The spin of six strongly repelling electrons on a seven-site cluster with 12 bonds

The seven sites have one orbital each, and the 12 bonds are 1–2–…–7, 1–6, 2–7, 3–6, 3–7, 4–7 and 5–7. The Hamiltonian is H = −t Σ hᵢⱼ + U Σ nᵢ↑nᵢ↓, where hᵢⱼ = Σσ (c†ᵢσ cⱼσ + h.c.) hops along a bond. Here t = 1, so energies are in units of t.

This finite Hubbard model holds six electrons, and E(S) is its lowest energy with total spin S. Which spin does the ground state have at large U, and from which U on can that be proved?

Each U that suffices for the proof is rounded up, as are bounds marked ≤. Ratios come from the printed numbers.

The one-electron levels are −3.648539, −1.064769, −0.457767, 0.410281, 0.706462, 1.548285 and 2.506047. The fully polarized state fills the lowest six, for an energy of −2.5060 at any U. There is one hole, and the product of the matrix elements −t is negative around the loop through sites 2, 3 and 7, so Nagaoka's sign condition fails. Let T be the hopping, P project on states with no doubly occupied site, and Q = 1 − P. At U = ∞ only PTP is left.

S | multiplets in P | in Q | lowest of T | lowest of PTP
0 | 35 | 455 | −10.3422 | −2.96856
1 | 63 | 525 | −9.4741 | −3.00854
2 | 35 | 105 | −7.7029 | −2.99877
3 | 7 | 0 | −2.5060 | −2.50605

The triplet wins at U = ∞, and since that state feels no repulsion, its energy E* ≈ −3.00854 is an upper bound at every U. For another spin, let γ be the height of PTP above E*, and κ the depth of T below E*, so that Q(H − E*)Q ≥ U − κ. With B = QTP, the Schur complement shows that this spin lies above E* once U > κ + ‖B(PTP − E*)⁻¹B†‖, and more crudely once U > κ + ‖B‖²/γ. For S = 2 the crude value is about 4.6944 + 16.58/0.00977. Keeping all of QHQ gives the exact U at which the spin passes E*. Each value is rounded up and verified (0.1 s in all), and covers every larger U. S = 3 has no states in Q, and stays above E*.

S | κ | γ | ‖B‖² | U that suffices: crude | with the resolvent | with all of QHQ
0 | 7.3337 | 0.03998 | 26.53 | 671 | 523 | 515
2 | 4.6944 | 0.00977 | 16.58 | 1702 | 1603 | 1597

So the ground state is a triplet for every U ≥ 1597. The crude test asks for 1.07 times that, and the resolvent for 1.00 times. The triplet's own energy is lower at finite U, and an upper bound found at one U holds for all smaller U. Using it in place of E* extends the proof a step at a time.

from U | E(1) ≤ | first other spin to reach it | proved down to U
1597 | −3.0204 | 2 | 722
722 | −3.0349 | 2 | 432
432 | −3.0526 | 2 | 290
290 | −3.0743 | 2 | 207
207 | −3.1008 | 0 | 158
158 | −3.1296 | 0 | 130
130 | −3.1558 | 0 | 112
112 | −3.1796 | 0 | 99.4

Together these prove S = 1 for all U ≥ 99.4, where we stop. Uncertified values of E(S) − E*, for the spins that depend on U, are:

U | S = 0 | S = 1 | S = 2
10 | −1.973 | −1.786 | −1.383
20 | −1.035 | −0.955 | −0.736
50 | −0.387 | −0.385 | −0.298
100 | −0.170 | −0.192 | −0.145
200 | −0.064 | −0.096 | −0.068
500 | −0.001 | −0.038 | −0.021
1000 | 0.019 | −0.019 | −0.006

Other electron numbers N < 7 go the same way. Near ties at U = ∞ are left undecided.

N | E* | other S | κ | γ | ‖B‖² | U with the resolvent | with all of QHQ
2 | −5.9281 (S = 0) | 1 | −1.2148 | 1.2148 | 0.00 | 0 | 0
3 | −6.3800 (S = 1/2) | 3/2 | −1.2089 | 1.2089 | 0.00 | 0 | 0
4 | −5.9503 (S = 1) | 0 | 3.4763 | 0.0669 | 21.51 | 240 | 234
4 | the same | 2 | −1.1895 | 1.1895 | 0.00 | 0 | 0
5 | −4.721 (S = 1/2 or 3/2, within 0.01) | – | – | – | – | – | –